The transverse-field Ising model on a polyhedron of 8 triangles and 6 quadrilaterals, at Γ = 1

With Pauli matrices on 12 sites, H = C − Γ Σ Xᵢ and C = Σ J ZᵢZⱼ over 24 bonds:
J = −1 on the path 1–2–…–12, 1–6, 1–9, 2–10, 3–6, 3–10, 3–11, 4–11, 5–7, 6–9, 7–9, 7–11, 8–12, 10–12
Bound the lowest energy E₀.

Bounds are rounded outwards (lower ones down, upper ones up), and the values g(b) are rounded down before they are summed. Errors come from the printed bounds.

C is least, −24, in 2 configurations, such as all up. So −24 − 12×1 = −36 ≤ E₀ ≤ −24. Give each site half of its bonds' energy, of size at most ½Σ|J|. Xᵢ anticommutes with that, so E₀ ≥ −6×√(1² + 1.5²) − 6×√(1² + 2.5²) ≥ −26.973.

No off-diagonal element is positive, so E₀ ≥ min Hψ/ψ over configurations, for any ψ > 0 (Barta). Take ψ = r^(C/2) with r = 0.65. If flipping site i raises C by 2bᵢ, then Hψ/ψ = Σ g(bᵢ) with g(b) = −b/2 − 0.65ᵇ, which is at least −2.617 at b = 5, −1.775 at 3, −1.15 at 1, −1.039 at −1, −2.142 at −3, −6.119 at −5. The worst configuration at each value of C:
C | configurations | down spins of the worst | Hψ/ψ
−24 | 2 | {} | 6g(5) + 6g(3) ≥ −26.352
−18 | 12 | {1} | 4g(5) + 6g(3) + g(1) + g(−3) ≥ −24.41
−16 | 6 | {1,2} | 2g(5) + 8g(3) + 2g(−1) ≥ −21.512
−14 | 12 | {3} | 2g(5) + 7g(3) + 2g(1) + g(−5) ≥ −26.078
−12 | 50 | {2,4} | 3g(5) + 4g(3) + 3g(1) + 2g(−3) ≥ −22.685
−10 | 84 | {1,2,4} | g(5) + 6g(3) + 2g(1) + 2g(−1) + g(−3) ≥ −19.787
−8 | 174 | {1,3} | g(5) + 6g(3) + 2g(1) + g(−1) + g(−3) + g(−5) ≥ −24.867
−6 | 284 | {1,2,7} | 5g(3) + 4g(1) + 2g(−1) + g(−5) ≥ −21.672
−4 | 390 | {3,7} | 4g(3) + 6g(1) + 2g(−5) ≥ −26.238
−2 | 564 | {1,3,5} | 6g(3) + 3g(−1) + 2g(−3) + g(−5) ≥ −24.17
0 | 698 | {1,2,4,7} | 2g(3) + 5g(1) + 3g(−1) + g(−3) + g(−5) ≥ −20.678
2 | 708 | {1,3,7} | 2g(3) + 5g(1) + 2g(−1) + g(−3) + 2g(−5) ≥ −25.758
4 | 558 | {1,3,5,7,8,9} | 6g(1) + 4g(−1) + 2g(−5) ≥ −23.294
6 | 300 | {1,3,5,7,9} | g(3) + 2g(1) + 7g(−1) + 2g(−5) ≥ −23.586
8 | 144 | {1,4,7,10} | 4g(1) + 4g(−1) + 2g(−3) + 2g(−5) ≥ −25.278
10 | 84 | {1,3,4,7,10} | 2g(1) + 5g(−1) + 4g(−3) + g(−5) ≥ −22.182
12 | 26 | {1,4,6,7,8,10} | 8g(−1) + 2g(−3) + 2g(−5) ≥ −24.834
So Barta's bound is E₀ ≥ −26.352.

The eigenvector certifies −25.60207 ≤ E₀ ≤ −25.60206. It has mean X ≈ 0.27, and weight ≈ 0.80 on the 2 minima of C. Optimized Barta and Rayleigh bounds, with sizes counted after symmetry, and errors from that upper end relative to the 1.60206 that it gains below −24:
  log ψ ∝ C (1 parameter): −26.334 (46%) and −25.316 (18%)
  a weight per bond (4 parameters): −26.015 (26%) and −25.341 (16%)
  + ZᵢZⱼ at distance 2 (8 parameters): −25.747 (9.0%) and −25.537 (4.1%)
  + all ZᵢZⱼ (10 parameters): −25.708 (6.6%) and −25.552 (3.1%)
  + any function of each bᵢ (14 parameters, 0.2 s): −25.618 (0.99%) and −25.5985 (0.22%)
Minimizing ⟨H⟩ subject only to ⟨O†O⟩ ≥ 0 needs no enumeration. It gives −25.794 (12%; 32 moments) with O spanned by 1 and single Paulis, −25.794 (12%; 77 moments) with bond ZZ too and −25.6074 (0.33%; 530 moments, 1 s) with all bond strings.

The two simple lower bounds at other fields, each retuned:
Γ | anticommutation ≥ | r | Barta ≥ | E₀ ≤
0.25 | −24.20 | 0.482 | −24.21 | −24.10
3 | −43.56 | 0.8352 | −41.81 | −38.98
10 | −122.52 | 0.9493 | −121.60 | −120.63